A one-dimensional mixture of one Bose gas and three Fermi gases with contact repulsion

Spinless particles fill an infinite line, with ħ = 1, total density 1 and pair potentials λc δ(x − x′). We bound the ground-state energy per particle, E, at λ = 0.02, 0.2, 0.5 and 10.

Species | Density | Mass | c with A | c with B | c with C | c with D
A (boson) | 0.6 | 1 | 5 | 2 | 4 | 3
B (fermion) | 0.2 | 2 | 2 | – | 1 | 0
C (fermion) | 0.1 | 1 | 4 | 1 | – | 3
D (fermion) | 0.1 | 0.5 | 3 | 0 | 3 | –

Bounds on E and e(γ) are rounded outwards (lower ones down, upper ones up). Gaps come from the printed numbers.

A Lieb–Liniger gas of density n, inverse mass μ and coupling g has the energy density μn³e(γ)/2, with γ = g/(μn). Here e rises from γ at weak coupling to π²/3, and is enclosed from its integral equation, at the unrounded γ. The lowest state of any symmetry is bosonic, so this is a lower bound for any set of species that share μ and g. Split H into such pieces, where the μ's of those that hold a species add to at most its 1/mass, and the g's of those that hold a pair to at most its λc. The pieces' energies add to a lower bound. Like fermions never meet, so their coupling counts as ∞.

λ | Piece | n | μ | g | γ | e(γ) ≥ | Energy
0.02 | ABC | 0.9 | 0.057 | 0.02 | 0.390 | 0.2963 | 0.00616
0.02 | ACD | 0.8 | 0.44 | 0.06 | 0.170 | 0.1424 | 0.01604
0.02 | AB | 0.8 | 0.056 | 0.02 | 0.446 | 0.3326 | 0.00477
0.02 | B | 0.2 | 0.387 | ∞ | ∞ | 3.289 | 0.00509
0.02 | C | 0.1 | 0.503 | ∞ | ∞ | 3.289 | 0.00083
0.02 | D | 0.1 | 1.56 | ∞ | ∞ | 3.289 | 0.00257
So E ≥ 0.0354.
0.2 | ABC | 0.9 | 0.2 | 0.2 | 1.11 | 0.6923 | 0.0505
0.2 | ACD | 0.8 | 0.62 | 0.6 | 1.21 | 0.7377 | 0.1171
0.2 | AB | 0.8 | 0.174 | 0.2 | 1.44 | 0.8362 | 0.0372
0.2 | B | 0.2 | 0.126 | ∞ | ∞ | 3.289 | 0.0017
0.2 | C | 0.1 | 0.18 | ∞ | ∞ | 3.289 | 0.0003
0.2 | D | 0.1 | 1.38 | ∞ | ∞ | 3.289 | 0.0023
So E ≥ 0.209.
0.5 | ABC | 0.9 | 0.22 | 0.5 | 2.53 | 1.2192 | 0.0978
0.5 | ACD | 0.8 | 0.59 | 1.5 | 3.18 | 1.3977 | 0.2111
0.5 | AB | 0.8 | 0.19 | 0.5 | 3.29 | 1.4253 | 0.0693
0.5 | B | 0.2 | 0.09 | ∞ | ∞ | 3.2898 | 0.0012
0.5 | C | 0.1 | 0.19 | ∞ | ∞ | 3.2898 | 0.0003
0.5 | D | 0.1 | 1.41 | ∞ | ∞ | 3.2898 | 0.0023
So E ≥ 0.382.
10 | ABC | 0.9 | 0.497 | 10 | 22.4 | 2.775 | 0.5027
10 | ACD | 0.8 | 0.5 | 30 | 75.0 | 3.121 | 0.3995
10 | AB | 0.8 | 0.0027 | 10 | 4630 | 3.287 | 0.0023
10 | B | 0.2 | 0.0003 | ∞ | ∞ | 3.289 | 4×10⁻⁶
10 | C | 0.1 | 0.003 | ∞ | ∞ | 3.289 | 5×10⁻⁶
10 | D | 0.1 | 1.5 | ∞ | ∞ | 3.289 | 0.0025
So E ≥ 0.907.

From above, a group of species shares one Lieb–Liniger wavefunction, with μ averaged over its particles and g over its pairs. Groups that overlap are independent, and add the mean field λc n n′ for each two of their species. Separate domains divide the line; n is then the density inside one, and its energy is weighted by its share.

λ | Group | Domain (share) | n | μ | g | γ | e(γ) ≤ | Energy
0.02 | A | 1 (1) | 0.6 | 1 | 0.1 | 0.167 | 0.1396 | 0.01508
0.02 | B | 1 (1) | 0.2 | 0.5 | ∞ | ∞ | 3.290 | 0.00658
0.02 | C | 1 (1) | 0.1 | 1 | ∞ | ∞ | 3.290 | 0.00165
0.02 | D | 1 (1) | 0.1 | 2 | ∞ | ∞ | 3.290 | 0.00329
Mean field adds 0.01420, so E ≤ 0.0408.
0.2 | A | 1 (1) | 0.6 | 1 | 1 | 1.67 | 0.9284 | 0.1003
0.2 | B | 1 (1) | 0.2 | 0.5 | ∞ | ∞ | 3.290 | 0.0066
0.2 | C | 1 (1) | 0.1 | 1 | ∞ | ∞ | 3.290 | 0.0016
0.2 | D | 1 (1) | 0.1 | 2 | ∞ | ∞ | 3.290 | 0.0033
Mean field adds 0.1420, so E ≤ 0.254.
0.5 | A | 1 (0.64) | 15/16 | 1 | 2.5 | 2.67 | 1.261 | 0.3325
0.5 | B | 2 (0.36) | 5/9 | 0.5 | ∞ | ∞ | 3.290 | 0.0508
0.5 | C | 2 (0.36) | 5/18 | 1 | ∞ | ∞ | 3.290 | 0.0127
0.5 | D | 2 (0.36) | 5/18 | 2 | ∞ | ∞ | 3.290 | 0.0254
Mean field adds 0.0694, so E ≤ 0.491.
10 | A | 1 (0.67) | 60/67 | 1 | 50 | 55.8 | 3.067 | 0.7379
10 | B | 2 (0.21) | 20/21 | 0.5 | ∞ | ∞ | 3.290 | 0.1492
10 | D | 2 (0.21) | 10/21 | 2 | ∞ | ∞ | 3.290 | 0.0746
10 | C | 3 (0.12) | 5/6 | 1 | ∞ | ∞ | 3.290 | 0.1142
So E ≤ 1.076.

Method | λ = 0.02 | λ = 0.2 | λ = 0.5 | λ = 10
E ≥, pieces of one species (0.03 s per λ) | 0.0265 | 0.111 | 0.186 | 0.350
E ≥, pieces of up to two species (0.08 s) | 0.0314 | 0.171 | 0.307 | 0.672
E ≥, pieces of up to three species (0.1 s) | 0.0354 | 0.209 | 0.382 | 0.907
E ≥, pieces of up to four species (0.1 s) | 0.0354 | 0.209 | 0.382 | 0.907
E ≤, all independent | 0.0408 | 0.254 | 0.542 | 7.451
E ≤, one group | 1.6450 | 1.645 | 1.645 | 1.645
E ≤, all apart | 0.2294 | 0.574 | 0.840 | 1.500
E ≤, best grouping | 0.0408 | 0.254 | 0.491 | 1.076
best gap/upper bound | 13% | 18% | 22% | 16%